Raising a lower bound with cutting planes, one fixed square at a time: 7 electrons in 5 orbitals of NiOCl₃²⁻

NiOCl₃²⁻, square planar at the metal. It lies in the yz plane. Bond lengths in Å: Ni–O 1.64. We keep 7 electrons in 5 atom-centred combinations of ROHF/def2-SVP orbitals of the doublet, and freeze the other 82. They are 1 = dz²(Ni→O), 2 = sp(O→Ni), 3 = p(Cl4), 4 = dyz(Ni), 5 = py(O).

Let a_p and b_p remove an up and a down electron from orbital p, and E_pq = a_p†a_q + b_p†b_q. Then H = Σ h_pq E_pq + ½ Σ (pq|rs) (E_pq E_rs − δ_qr E_ps) is defined by these rounded integrals, with h_pq = h_qp and (pq|rs) = (qp|rs) = (rs|pq). Any others are set to zero. That can drop small repulsion integrals, apart from their mean field, which we add to h. With that and the rounding, this H is only a model of the active space. Energies are in millihartree.
h11 = −2832, h22 = −2855, h33 = −1752, h44 = −2911, h55 = −2530, h12 = −232, h13 = −42, h14 = −12, h15 = 5, h23 = 64, h24 = −2, h25 = −25, h34 = 22, h35 = 36, h45 = −43
(11|11) = 923, (11|22) = 388, (11|33) = 262, (11|44) = 930, (11|55) = 320, (22|22) = 792, (22|33) = 211, (22|44) = 379, (22|55) = 674, (33|33) = 501, (33|44) = 271, (33|55) = 204, (44|44) = 1034, (44|55) = 318, (55|55) = 734
(12|12) = 12, (13|13) = 2, (14|14) = 23, (24|24) = 3, (25|25) = 47, (34|34) = 2, (45|45) = 4
(11|12) = −11, (11|13) = −3, (11|14) = 5, (11|15) = −3, (11|23) = −9, (11|24) = −2, (11|34) = −6, (11|35) = −5, (11|45) = −34, (22|12) = 41, (22|13) = −4, (22|23) = 8, (22|34) = −7, (22|45) = 12, (33|13) = 6, (33|14) = 3, (33|15) = 2, (33|23) = 2, (33|24) = 4, (33|25) = 11, (44|12) = −15, (44|13) = −2, (44|14) = 6, (44|15) = −3, (44|23) = −11, (44|24) = −2, (44|34) = −6, (44|35) = −5, (44|45) = −41, (55|12) = 24, (55|13) = −3, (55|23) = 6, (55|34) = −6, (55|35) = 2, (55|45) = 11
(12|45) = 5, (14|25) = 3, (15|24) = 2, (15|25) = 4, (24|25) = 6

E₀ is the lowest energy of this finite-basis H for 7 electrons with total spin 1/2. ⟨H⟩ is linear in the moments γ_pq = ⟨E_pq⟩ and Γ(pq|rs) = ⟨E_pq E_rs⟩ − δ_qr γ_ps, the spin-free one- and two-electron reduced density matrices (RDMs). As H is real, we can take the state to be real, with γ_pq = γ_qp and Γ(pq|rs) = Γ(rs|pq) = Γ(qp|sr). Minimizing ⟨H⟩ over all values of the moments that meet a chosen set of necessary conditions is a semidefinite program, and gives a lower bound (the variational 2-RDM method, or bootstrap).

Our operators are the excitations E_pq, the triplet excitations M_pq = √6 b_p†a_q, the singlet pairs S_pq = b_q a_p + b_p a_q, the triplet pairs T_pq = √6 a_q a_p, the hole pairs S† and T†, and c_p = √2 a_p and c†. The square roots only clear fractions. Averaging a state over all directions of its spin leaves γ and Γ unchanged, so we always do so, for trial states too. Then γ and Γ determine the averages of our operators' products. Normal ordering gives
⟨E_pq†E_rs⟩ = δ_pr γ_qs + Γ(qp|rs)
⟨S_pq†S_rs⟩ = Γ(pr|qs) + Γ(ps|qr)
⟨T_pq†T_rs⟩ = Γ(pr|qs) − Γ(ps|qr)
For holes, add 2δ_pq w_rs + 2δ_rs w_pq − δ_ps w_rq − δ_rq w_ps to each Γ(pq|rs), where w = δ − γ.

The N-representability conditions that we impose are:
- Sum rules, two for the number of electrons and one for the total spin: Σ γ_pp = 7, Σ_r Γ(pq|rr) = 6γ_pq and Σ Γ(pq|qp) = −12.
- Box bounds: 0 ≤ γ_pp ≤ 2, 0 ≤ Γ(pp|qq) ≤ 4, and any other γ is within ±1 and Γ within ±2.
- ⟨A†A⟩ ≥ 0 for each single operator A above.
- The square O†O has ⟨O†O⟩ ≥ 0 for every real combination O of the operators in a chosen basis, so that their moment matrix ⟨A†B⟩ is positive semidefinite. It has a block for each type of operator, and the constant 1 counts as type E. Complete blocks give the P (S, T), Q (S†, T†) and G (E, M) conditions.

This H is small enough to diagonalize, so we do that first. To make a trial state, we take the main kets of the exact lowest state, and optimize and round their amplitudes. This trial state, which we don't normalize, gives an upper bound. In its kets, pq creates the singlet pair a_p†b_q† + a_q†b_p†, pp creates a_p†b_p†, and a lone p creates a_p†.
ψ = 50|22 33 44 5⟩ − 29|12 33 55 4⟩ + 21|12 33 44 5⟩ − 18|22 33 55 4⟩ − 16|11 33 55 4⟩ + 7|13 22 44 5⟩ − 7|13 22 55 4⟩ + 6|11 23 55 4⟩ + 6|11 33 44 5⟩ − 5|11 22 33 5⟩ + 4|22 44 55 3⟩ − 2|11 23 44 5⟩ + 2|12 44 55 3⟩
Its energy is U ≈ −9667.989. The orbitals hold 0.59, 1.46, 1.95, 1.59 and 1.41 electrons. By the gap we mean U minus the lower bound, and by a gain or loss a rise or fall of the lower bound. We also solve with complete blocks beforehand, and use that bound and E₀ to judge our progress and decide when to stop.

We start with the operators that act only within orbitals {1, 2, 4, 5} or {3}:
Complete blocks: c, c†
Block E: all but E13, E23, E31, E32, E34, E35, E43 and E53
Block M: all but M13, M23, M31, M32, M34, M35, M43 and M53
Block S: all but S13, S23, S34 and S35
Block S†: all but S13†, S23†, S34† and S35†
Block T: all but T13, T23, T34 and T35
Block T†: all but T13†, T23†, T34† and T35†
The bound is then −9958.0.

Instead of enlarging the basis, we now add cutting planes: single conditions ⟨O†O⟩ ≥ 0, in which O has up to 4 terms with fixed coefficients. The most violated cut on a few operators is the lowest eigenvector of their moment matrix at the minimizer. We also try 1 − θ times that matrix plus θ times the trial state's, which favours an O that nearly annihilates ψ. The eigenvectors are scaled and rounded to integers.

If the square averages to −v at the minimizer and to s in ψ, then moving the minimizer a fraction v/(v + s) of the way to ψ satisfies the cut. So its gain has the ceiling gap × v/(v + s). At each step we search all the operators, in the basis or not, for small sets that give a violated cut, and shortlist up to ten by cheap estimates that use ψ. We make their cuts for θ = 0, 0.5, 0.8 and 0.95, and discard any that the minimizer satisfies. We try the rest by solving again, and keep the best. Those that we show or work through are picked afterwards: the winner, and a random sample that favours cuts from the same set. Choices are made before rounding, and ties or very near ties are broken arbitrarily. Gains, losses and computed bounds follow from the rounded gaps, so a very small gain or loss shows as zero. Moments, matrix entries, weights and other diagnostics are each rounded from unrounded values, so they can disagree in the last digits, or show as zero when small. Numbers are computed in floating point unless they are called proved. Proved bounds are rounded outwards, and the windows between them come from the printed numbers. By the minimizer we mean the optimal moments, taken near their analytic centre if they aren't unique.

Steps 1 to 6, showing only what we keep:
step | gap | θ | O | ⟨O†O⟩ | in ψ | ceiling | gain
1 | 290.0 | 0 | 2 E32 − E44 + E55 | −15 | 1.1 | 270 | 56.1
2 | 233.9 | 0 | 2 S13† + 2 S33† + S23† | −52 | 0.1 | 233 | 57.9
3 | 176.0 | 0.8 | 2 M32 − M22 | −22 | 0.4 | 173 | 38.7
4 | 137.3 | 0 | S33† + S34† | −8.3 | 0.01 | 137 | 24.9
5 | 112.4 | 0.95 | 3 E35 − 2 E11 + E53 + E55 | −45 | 1.8 | 108 | 25.4
6 | 87.0 | 0.5 | 2 E32 − E11 | −6.5 | 1.7 | 69 | 20.9

The dual solution is a certificate: it writes ⟨H⟩ as the bound plus nonnegative terms, such as weighted squares. A term's slack is its value in ψ, so the slacks add up to the gap and show where the bound, or ψ, falls short. In a tight certificate, an operator's square can therefore have a large weight only if the operator nearly annihilates ψ. A certificate's split into squares isn't unique, so squares that we quote in different places can come from different splits.

Step 7. The gap is 66.1. We try 12 cuts, and show 7.
Slack in each block or other part of the certificate, leaving out any that rounds to zero: box bounds 34, single operators 1, E 6, cuts 12, M 4, S 1, S† 2, T† 1, c† 5.
Terms with most slack, taking at most one from each block: 9.3(2 − Γ(35|44)) has 20; the square of E32 − 0.5 E11 with weight 13 has 6; the square of c3† − 0.18 c2† + 0.17 c1† − 0.11 c5† + … with weight 298 has 5.
The minimizer has Γ(35|44) = 2 (−0.09 in ψ; coefficient −10 in ⟨H⟩, counting every term with this moment). For A = E35 and B = E44,
⟨A†A⟩ = γ55 + Γ(35|53) = 0.114
⟨A†B⟩ = Γ(35|44) = 2, ⟨B†B⟩ = γ44 + Γ(44|44) = 2.55
In ψ, these entries are 0.04; −0.095, 2.77.
θ | O | ⟨O†O⟩ | in ψ | ceiling | gain
0 | 2A − B | −5.0 | 3.3 | 40 | 11.6
0.5 | 3A − B | −8.4 | 3.7 | 46 | 13.0
0.8 | 6A − B | −17 | 5.4 | 50 | 13.2
0.5 | 2 E31 − E22 + E44 | −16 | 0.5 | 64 | 7.8
0.5 | 2 E35 + E33 − E44 | −15 | 0.6 | 64 | 2.6
0.8 | 4 E53 − E44 | −5.0 | 13 | 18.4 | 4.9
0.8 | M33 − M35 | −11 | 0.3 | 64 | 1.2
We keep the square of 6 E35 − E44. Since E35 puts an electron into the nearly full p(Cl4), it nearly annihilates ψ, and its square averages to only 0.041 there.

Step 8. The gap is 52.9. We try 15 cuts, and show 7.
The minimizer has Γ(13|22) = 2 (0.39 in ψ; coefficient −8 in ⟨H⟩). For A = E31 and B = E22,
⟨A†A⟩ = γ11 + Γ(13|31) = 0
⟨A†B⟩ = Γ(13|22) = 2, ⟨B†B⟩ = γ22 + Γ(22|22) = 2.40
In ψ, these entries are 0.08; 0.39, 2.48.
θ | O | ⟨O†O⟩ | in ψ | ceiling | gain
0 | 2A − B | −5.6 | 1.2 | 44 | 2.8
0.8 | 3A − B | −10 | 0.9 | 49 | 3.2
0.95 | 5A − B | −18 | 0.6 | 51 | 3.4
0 | E13 − E22 + E31 + E44 | −14 | 1.7 | 47 | 7.2
0.8 | 2 E22 − 2 E44 − E13 | −13 | 2.5 | 44 | 6.6
0 | 2 E31 − E22 + E44 | −16 | 0.5 | 51 | 7.8
0 | 2 E31 + E44 | −5.4 | 4.5 | 28.9 | 2.7
We keep the square of 2 E31 − E22 + E44. To see why E22 and E44 go together, note that E22|22 33 44 5⟩ = E44|22 33 44 5⟩. So this ket of ψ is annihilated by E22 − E44. Its square averages to 0.30 in ψ, against 2.5 for E22 alone.

Step 9. The gap is 45.1. We try 12 cuts, and show 6.
Slack by part: box bounds 6.5, single operators 0.9, E 6.0, cuts 16.5, M 4.0, S 1.6, S† 1.8, T† 0.6, c† 7.2.
Terms with most slack: the square of c3† − 0.2 c2† + 0.19 c1† − 0.12 c5† + … with weight 273 has 7; the square of E32 − 0.5 E11 with weight 13 has 6.
The minimizer has Γ(22|34) = 2 (0.04 in ψ; coefficient −14 in ⟨H⟩). For A = E43 and B = E22,
⟨A†A⟩ = γ33 + Γ(34|43) = 0.456
⟨A†B⟩ = Γ(22|34) = 2, ⟨B†B⟩ = γ22 + Γ(22|22) = 2.40
In ψ, these entries are 0.40; 0.043, 2.48.
θ | O | ⟨O†O⟩ | in ψ | ceiling | gain
0 | 2A − B | −3.8 | 3.9 | 22.3 | 1.8
0.8 | 4A − B | −6.3 | 8.5 | 19.2 | 1.4
0.8 | 5 E34 − 3 E22 + 2 E33 | −50 | 4.5 | 41 | 3.3
0.5 | M33 − M35 | −11 | 0.3 | 44 | 1.1
0.5 | S33† + S35† − S55† | −15 | <0.1 | 45 | 1.5
0.5 | 2 T23† + T13† | −1.2 | <0.01 | 45 | 2.7
We keep the square of 5 E34 − 3 E22 + 2 E33. Note that E22|22 33 44 5⟩ = E33|22 33 44 5⟩. So this ket of ψ is annihilated by E22 − E33. Its square averages to 0.66 in ψ, against 2.5 for E22 alone.

Step 10. The gap is 41.8. We try 13 cuts, and show 6.
The minimizer has Γ(33|35) = −2 (−0.05 in ψ; coefficient 0 in ⟨H⟩) and Γ(35|55) = 1.73 (−0.05 in ψ; coefficient 4 in ⟨H⟩). For A = S33†, B = S35† and C = S55†,
⟨A†A⟩ = 4 − 4γ33 + 2Γ(33|33) = 0
⟨A†B⟩ = −2γ35 + 2Γ(33|35) = −3.82, ⟨B†B⟩ = 2 − γ33 − γ55 + Γ(33|55) + Γ(35|53) = 0.02
⟨A†C⟩ = 2Γ(35|35) = 0, ⟨B†C⟩ = −2γ35 + 2Γ(35|55) = 3.64, ⟨C†C⟩ = 4 − 4γ55 + 2Γ(55|55) = 0.00
In ψ, these entries are 0; 0, 0.01; 0, 0, 0.
θ | O | ⟨O†O⟩ | in ψ | ceiling | gain
0 | A + B − C | −15 | <0.1 | 42 | 1.5
0.95 | 7 E35 − 4 E55 + 3 E33 + E53 | −195 | 6.4 | 40 | 1.4
0.8 | 2 E35 + E33 − E55 | −14 | 0.6 | 40 | 1.4
0.95 | 3 M33 − 3 M35 − M53 | −130 | 3.4 | 41 | 1.2
0.5 | S33† + S35† | −7.6 | 0.01 | 42 | 1.3
0 | 2 T23† + T13† | −1.2 | <0.01 | 42 | 2.8
We keep the square of 2 T23† + T13†. Since T13† puts an electron into the nearly full p(Cl4), it nearly annihilates ψ, and its square averages to only 0.010 there.

Step 11. The gap is 39.0. We try 15 cuts, and show 4.
The minimizer has Γ(35|55) = 1.71 (−0.05 in ψ; coefficient 4 in ⟨H⟩). For A = S35† and B = S55†,
⟨A†A⟩ = 2 − γ33 − γ55 + Γ(33|55) + Γ(35|53) = 0.04
⟨A†B⟩ = −2γ35 + 2Γ(35|55) = 3.62, ⟨B†B⟩ = 4 − 4γ55 + 2Γ(55|55) = 0.00
In ψ, these entries are 0.01; 0, 0.
θ | O | ⟨O†O⟩ | in ψ | ceiling | gain
0 | A − B | −7.2 | 0.01 | 39 | 1.8
0.8 | 2 E35 + E33 − E44 | −10 | 0.6 | 37 | 1.7
0.8 | M33 − M35 | −11 | 0.3 | 38 | 1.2
0.8 | S33† + S35† − S55† | −15 | <0.1 | 39 | 1.5
We keep the square of S35† − S55†.

Step 12. The gap is 37.2. We try 10 cuts, and show 5.
The minimizer has Γ(12|33) = 1.26 (1.46 in ψ; coefficient 0 in ⟨H⟩) and Γ(22|33) = 2.74 (2.84 in ψ). For A = S23† and B = S13†,
⟨A†A⟩ = 2 − γ22 − γ33 + Γ(22|33) + Γ(23|32) = 0.05
⟨A†B⟩ = −γ12 + Γ(12|33) + Γ(13|32) = −0.226, ⟨B†B⟩ = 2 − γ11 − γ33 + Γ(11|33) + Γ(13|31) = 0.23
In ψ, these entries are 0.027; −0.039, 0.07.
θ | O | ⟨O†O⟩ | in ψ | ceiling | gain
0 | 3A + 2B | −1.3 | 0.06 | 36 | 2.8
0 | 2 E32 − E11 + E55 | −2.9 | 0.95 | 28.0 | 0.0
0.95 | 3 M31 − 2 M32 | −2.9 | 0.09 | 36 | 1.1
0.8 | M33 − M35 | −2.7 | 0.27 | 34 | 0.0
0.8 | 3 T35† + 2 T34† | −2.3 | 0.04 | 37 | 1.9
We keep the square of 3 S23† + 2 S13†. The operator S13† + 1.7 S23† puts an electron into the bonding combination of dz²(Ni→O) and sp(O→Ni), φ1 + 1.7φ2 (where φ_p is orbital p), which already holds 1.89 electrons. So its square averages to only 0.016 in ψ, against 0.069 for S13† alone.

Step 13. The gap is 34.4. We try 12 cuts, and show 4.
The minimizer has Γ(33|44) = 2.85 (3.10 in ψ) and Γ(33|55) = 2.56 (2.74 in ψ). For A = T34† and B = T35†,
⟨A†A⟩ = 6 − 3γ33 − 3γ44 + Γ(33|44) − Γ(34|43) = 0.112
⟨A†B⟩ = −3γ45 + Γ(33|45) − Γ(34|53) = −0.1995, ⟨B†B⟩ = 6 − 3γ33 − 3γ55 + Γ(33|55) − Γ(35|53) = 0
In ψ, these entries are 0.042; −0.03, 0.026.
θ | O | ⟨O†O⟩ | in ψ | ceiling | gain
0 | A + B | −0.29 | 0.008 | 33 | 0.7
0.8 | 3B + 2A | −1.9 | 0.04 | 34 | 0.8
0.95 | 3 M31 − 2 M32 | −1.7 | 0.09 | 33 | 0.4
0.95 | 3 S35† + 2 S34† | −0.60 | 0.014 | 34 | 0.3
We keep the square of 3 T35† + 2 T34†.

Step 14. The gap is 33.6. We try 13 cuts, and show 4.
Slack by part: single operators 1.0, E 4.6, cuts 17.4, M 1.0, S 0.6, S† 1.5, T† 0.7, c† 6.8.
Terms with most slack: the square of c3† − 0.19 c2† + 0.18 c1† − 0.12 c5† + … with weight 280 has 7; the square of E32 − 0.5 E11 with weight 13 has 6; the square of E32 − 0.5 E44 + 0.5 E55 with weight 17 has 5.
The minimizer has Γ(33|55) = 2.57 (2.74 in ψ) and Γ(34|53) = −0.45 (−0.38 in ψ; coefficient 0 in ⟨H⟩). For A = S35† and B = S34†,
⟨A†A⟩ = 2 − γ33 − γ55 + Γ(33|55) + Γ(35|53) = 0
⟨A†B⟩ = −γ45 + Γ(33|45) + Γ(34|53) = −0.146, ⟨B†B⟩ = 2 − γ33 − γ44 + Γ(33|44) + Γ(34|43) = 0.11
In ψ, these entries are 0.01; −0.01, 0.01.
θ | O | ⟨O†O⟩ | in ψ | ceiling | gain
0 | 3A + 2B | −1.3 | 0.01 | 33 | 1.2
0.8 | 3 E32 − E11 + E55 | −4.5 | 1.1 | 27.0 | 0.0
0.8 | T12† − T13† | −2.2 | 0.01 | 33 | 0.0
0.5 | 3 T13† + 2 T23† | −0.46 | 0.050 | 30 | 0.1
We keep the square of 3 S35† + 2 S34†.

Step 15. The gap is 32.4. We try 12 cuts, and show 5.
The minimizer has Γ(33|55) = 2.61 (2.74 in ψ) and Γ(35|53) = −1.29 (−1.37 in ψ; coefficient 0 in ⟨H⟩). For A = T35† and B = T34†,
⟨A†A⟩ = 6 − 3γ33 − 3γ55 + Γ(33|55) − Γ(35|53) = 0
⟨A†B⟩ = −3γ45 + Γ(33|45) − Γ(34|53) = −0.0487, ⟨B†B⟩ = 6 − 3γ33 − 3γ44 + Γ(33|44) − Γ(34|43) = 0.146
In ψ, these entries are 0.026; −0.030, 0.042.
θ | O | ⟨O†O⟩ | in ψ | ceiling | gain
0 | 3A + B | −0.15 | 0.10 | 19.4 | 0.6
0.8 | 2A + B | −0.049 | 0.026 | 21.2 | 0.3
0.5 | 2 E35 + E33 − E44 | −4.6 | 0.58 | 28.8 | 0.0
0.8 | 3 E35 + 2 E33 − 2 E44 + E53 | −18 | 2.8 | 28.0 | 0.0
0.95 | M33 − M35 | −2.5 | 0.27 | 29.2 | 0.0
We keep the square of 3 T35† + T34†.

Step 16. The gap is 31.8. We try 13 cuts, and show 4.
The minimizer has Γ(35|44) = 0.65 (−0.09 in ψ; coefficient −10 in ⟨H⟩). For A = E35 and B = E44,
⟨A†A⟩ = γ55 + Γ(35|53) = 0.14
⟨A†B⟩ = Γ(35|44) = 0.652, ⟨B†B⟩ = γ44 + Γ(44|44) = 2.79
In ψ, these entries are 0.04; −0.09, 2.77.
θ | O | ⟨O†O⟩ | in ψ | ceiling | gain
0 | 9A − 2B | −1.0 | 18 | 1.7 | 0.2
0.95 | 14 E35 + 4 E22 − 3 E44 | −93 | 12 | 28.2 | 0.0
0 | E33 + E35 − E44 + E53 | −4.2 | 1.1 | 25.2 | 0.0
0.95 | M33 − M35 | −2.5 | 0.27 | 28.7 | 0.0
We keep the square of 9 E35 − 2 E44.

With 16 cuts, the bound is −9699.6 and the gap is 31.6. We stop here, because our limited search finds no candidate that gains much, though a wider one might. These are the cuts' weights in the final certificate, and what each is now worth:
step | gain when added | weight now | loss if removed now
1 | 56.1 | 4.2 | 62.7
2 | 57.9 | 1.1 | 59.0
3 | 38.7 | 1.8 | 38.3
4 | 24.9 | 2.7 | 22.1
5 | 25.4 | 0.62 | 26.5
6 | 20.9 | 3.2 | 22.4
7 | 13.2 | 0 | 0.0
8 | 7.8 | 0.50 | 7.7
9 | 3.3 | 0.067 | 3.5
10 | 2.8 | 10 | 3.7
11 | 1.8 | 0.25 | 1.9
12 | 2.8 | 2.5 | 1.2
13 | 0.8 | 0 | 0.0
14 | 1.2 | 2.2 | 1.7
15 | 0.6 | 4.5 | 0.5
16 | 0.2 | 0.28 | 0.2
Putting the cuts' terms into the basis instead (14 more operators), so that the solver can choose the coefficients, leaves a gap of 6.26.

Completing every block, which gives all of P, Q and G, would leave a gap of 4.99. Adding the T1 and T2 conditions as well, ⟨O†O + OO†⟩ ≥ 0 for every cubic O, would leave 1.593.

The sum-of-squares certificate for the conditions that we chose, rounded to rational numbers and verified in exact arithmetic, proves E₀ ≥ −9699.7.

With the trial state, we have proved −9699.7 ≤ E₀ ≤ −9667.9, a window of 31.8. Our earlier diagonalization gave E₀ ≈ −9669.1, so the lower bound is off by 30.6 and the upper by 1.2.